Gap of a frustration-free condensate with 4 modes

N bosons with annihilators a, b, c, d have the Hamiltonian H/N, where H = B₁†B₁ + 2B₂†B₂ + 2B₃†B₃ + B₄†B₄ + B₅†B₅ and
B₁ = 2a² − ac
B₂ = a² − d²
B₃ = 2ad − bc
B₄ = 2b² − bc
B₅ = 2b² − cd
Bound the least nonzero level Δ as N → ∞.

All bounds are rounded outwards (lower ones down, upper ones up). The percentage width comes from the printed bounds.

H is a sum of positive terms hᵢⱼ, one for each pair of particles. On monomials in the creation operators it acts by differentiation, and is an integer matrix. Two particles: H = [[12,−2,−4], [−4,1,0], [−4,0,4]] on a²,ac,d²; H = [[8,0,−4,0], [0,16,−2,−2], [−4,−4,3,0], [0,−4,0,1]] on ad,b²,bc,cd; and H = 0 on any other pair. So a pair term has norm at most 17.142.

Upper bounds. A condensate φ on which every B vanishes has zero energy. Move one boson to an eigenvector of the weighted sum of ∇B∇Bᵀ/|φ|². That state is an eigenstate of H/N up to an error of order 1/√N, so each nonzero eigenvalue x is at least Δ. For example, by amplitudes a:b:c:d,
0:0:1:0 has [[1,0,0,0], [0,3,0,0], [0,0,0,0], [0,0,0,1]], x(x − 1)²(x − 3) = 0, so Δ ≤ 1.
1:1:2:1 has [[20,−8,−6,0], [−8,28,−2,−16], [−6,−2,5,−2], [0,−16,−2,20]]/7, x(49x³ − 511x² + 1496x − 1200) = 0, so Δ ≤ 1.328.

Lower bounds. H² sums products of pair terms that coincide (≥ 0), share one particle (T) or are disjoint (R ≥ 0). If T + tR ≥ κH for n particles and some fixed t, averaging over the n-subsets of N particles gives T + tR(n − 3)/(N − 3) ≥ κH(N − 2)/(n − 2). For large N the left side is at most H², so Δ ≥ κ/(n − 2).

Lower bounds on Δ as n grows. Knabe's version uses only the n-particle gap ε and the pair term's norm, and the other columns are κ/(n − 2):
n | largest matrix | gap ε of H ≥ | Knabe (ε − 17.142)/(n − 2) | t = 0 | t = 1 | t = 100 | seconds
3 | 19 | 0.1198 | none | fails (≈ −7.5) | fails (≈ −7.5) | fails (≈ −7.5) | 0.01
4 | 34 | 0.4422 | none | fails (≈ −4.3) | fails (≈ −3.9) | fails (≈ −2.4) | 0.02
5 | 55 | 0.8853 | none | fails (≈ −3.1) | fails (≈ −2.6) | fails (≈ −0.18) | 0.02
7 | 119 | 1.926 | none | fails (≈ −1.9) | fails (≈ −1.3) | 0.493 | 0.06
10 | 285 | 3.593 | none | fails (≈ −1.1) | fails (≈ −0.51) | 0.825 | 0.3

So 0.825 ≤ Δ ≤ 1, a width of 18% of the upper bound. A worst state (uncertified) at n = 10, t = 100 has mean composition 3:3:83:11%, against 0:0:100:0% for the best condensate above.